Bound states of a waveguide link with two leads

· · · A · · ·
· · · B C D ·
· · · · E · ·
F · G · H · ·
I · J K L · ·
M N O P Q R S
↓ · T U · · ↓

A to U are unit squares. Each arrow continues its row or column to infinity. With hard walls, bound the eigenvalues λₙ of −∇² below the continuum.

Bounds are rounded outwards (lower ones down, upper ones up). Gaps and binding energies come from the printed numbers.

The leads are 1 wide, so the continuum's edge is π² = 9.869604. Cutting off the leads and separating these pieces, with Neumann conditions on all sides that aren't entirely wall, can only lower any level that lies below the edge:

piece | size | hard on | levels/π²
AB | 1×2 | left, bottom, top | (1/2)² + (1/2)² = 1/2; too high: (1/2)² + 1 = 5/4
C | 1×1 | top | 0 + (1/2)² = 1/4; too high: 1 + (1/2)² = 5/4
D | 1×1 | right, bottom, top | too high: (1/2)² + 1 = 5/4
EH | 1×2 | left, right | too high: 1 + 0 = 1
FI | 1×2 | left, right, top | too high: 1 + (1/4)² = 17/16
G | 1×1 | left, right, top | too high: 1 + (1/2)² = 5/4
JKL | 3×1 | left, right | (1/3)² + 0 = 1/9; (2/3)² + 0 = 4/9; too high: 1 + 0 = 1
M | 1×1 | left | (1/2)² + 0 = 1/4; too high: (1/2)² + 1 = 5/4
N, R | 1×1 | bottom, top | too high: 0 + 1 = 1
OPQ | 3×1 | no side | 0 + 0 = 0; (1/3)² + 0 = 1/9; (2/3)² + 0 = 4/9; too high: 0 + 1 = 1
S | 1×1 | right, top | (1/2)² + (1/2)² = 1/2; too high: (1/2)² + (3/2)² = 5/2
TU | 2×1 | left, right, bottom | (1/2)² + (1/2)² = 1/2; too high: 1 + (1/2)² = 5/4

With ten values below 1, at most ten levels lie there. Hard walls around JKOPTU (2×3, with 13/36 and 25/36) prove at least two.

Cut each lead off. A hard wall at the cut raises the levels. A Robin wall with the coefficient κ = √(t − ε), where t is that lead's threshold, can only lower any level that lies below the energy ε. With ε at the edge, finite elements (Lehmann–Goerisch from below, Ritz from above) bracket the count:

lead kept, in widths | Robin levels ≥ | hard levels ≤ | count | time
0 | 2.495, 5.036, 6.511, 7.036, 7.697, 8.218, 9.043, 9.886 | 2.497, 5.040, 6.517, 7.699, 8.790, 9.451, 9.772, 10.52 | 7 | 0.8 s
1/2 | 2.495, 5.038, 6.514, 7.696, 7.731, 8.827, 9.086, 9.893 | 2.496, 5.039, 6.516, 7.699, 8.144, 9.071, 9.513, 10.20 | 7 | 0.8 s
3/2 | 2.495, 5.038, 6.514, 7.697, 7.902, 8.969, 9.164, 9.891 | 2.496, 5.039, 6.515, 7.698, 7.929, 9.005, 9.247, 9.971 | 7 | 0.9 s

Putting ε at each level gives the lower bounds below, and trial tails that decay at the rate κ give the upper ones. Binding is the edge minus the upper bound.

n | κ | lower | upper | binding/edge | gap/binding
1 | 2.715 | 2.49588 | 2.49590 | 74.7% | 0.00027%
2 | 2.197 | 5.03862 | 5.03867 | 48.9% | 0.0010%
3 | 1.831 | 6.51478 | 6.51489 | 34.0% | 0.0033%
4 | 1.473 | 7.69749 | 7.69777 | 22.0% | 0.013%
5 | 1.397 | 7.91519 | 7.91551 | 19.8% | 0.016%
6 | 0.9387 | 8.98775 | 8.98808 | 8.93% | 0.037%
7 | 0.8184 | 9.19914 | 9.19959 | 6.79% | 0.067%

So exactly seven levels lie below the edge. The maps give the trial probabilities in percent (uncertified), with the sign of ψ, or ± where both signs matter.

n = 1, with under 1% in the leads:
 ·  ·  · <1  ·  ·  ·
 ·  ·  · <1 <1 <1  ·
 ·  ·  ·  · <1  ·  ·
<1  · <1  · <1  ·  ·
<1  ·  8 17  5  ·  ·
<1 <1 21 33  6 <1 <1
 ·  ·  5  5  ·  ·  ·

n = 2, with under 1% in the leads:
  ·   ·   ·  <1   ·   ·   ·
  ·   ·   ·  <1  <1  <1   ·
  ·   ·   ·   ·  <1   ·   ·
 <1   ·  <1   ·  +1   ·   ·
 <1   ·  −1 +12 +21   ·   ·
 <1  −1 −19 ±10 +17  +1  <1
  ·   · −11  −6   ·   ·   ·

n = 3, with under 1% in the leads:
  ·   ·   ·  <1   ·   ·   ·
  ·   ·   ·  <1  <1  <1   ·
  ·   ·   ·   ·  <1   ·   ·
 <1   ·  +2   ·  <1   ·   ·
 <1   · +31 +13  −2   ·   ·
 <1  <1  ±9 ±11  −7  −1  <1
  ·   ·  −9 −15   ·   ·   ·

n = 4, with under 1% in the leads:
  ·   ·   ·  +3   ·   ·   ·
  ·   ·   · +20 +56  +6   ·
  ·   ·   ·   · +14   ·   ·
 <1   ·  <1   ·  +1   ·   ·
 <1   ·  <1  <1  <1   ·   ·
 <1  <1  <1  <1  <1  <1  <1
  ·   ·  <1  <1   ·   ·   ·

n = 5, with 10% in the leads (rounding makes the sum 98%):
  ·   ·   ·  <1   ·   ·   ·
  ·   ·   ·  <1  <1  <1   ·
  ·   ·   ·   ·  <1   ·   ·
 <1   ·  <1   ·  <1   ·   ·
+10   ·  <1  <1  +1   ·   ·
+56 +17  +2  −1  +1  <1  <1
  ·   ·  <1  <1   ·   ·   ·

n = 6, with 8% in the leads:
  ·   ·   ·  <1   ·   ·   ·
  ·   ·   ·  <1  <1  <1   ·
  ·   ·   ·   ·  <1   ·   ·
 <1   ·  <1   ·  +2   ·   ·
 −1   ·  ±1  −3  +9   ·   ·
 −4  +4 +17 −14  +7 +11 +13
  ·   ·  +3  −3   ·   ·   ·

n = 7, with 17% in the leads:
  ·   ·   ·  <1   ·   ·   ·
  ·   ·   ·  <1  <1  <1   ·
  ·   ·   ·   ·  −1   ·   ·
 <1   ·  <1   ·  −6   ·   ·
 <1   ·  <1  ±2 −15   ·   ·
 +1  −1  −5  +7  +2 +12 +27
  ·   ·  −3  ±1   ·   ·   ·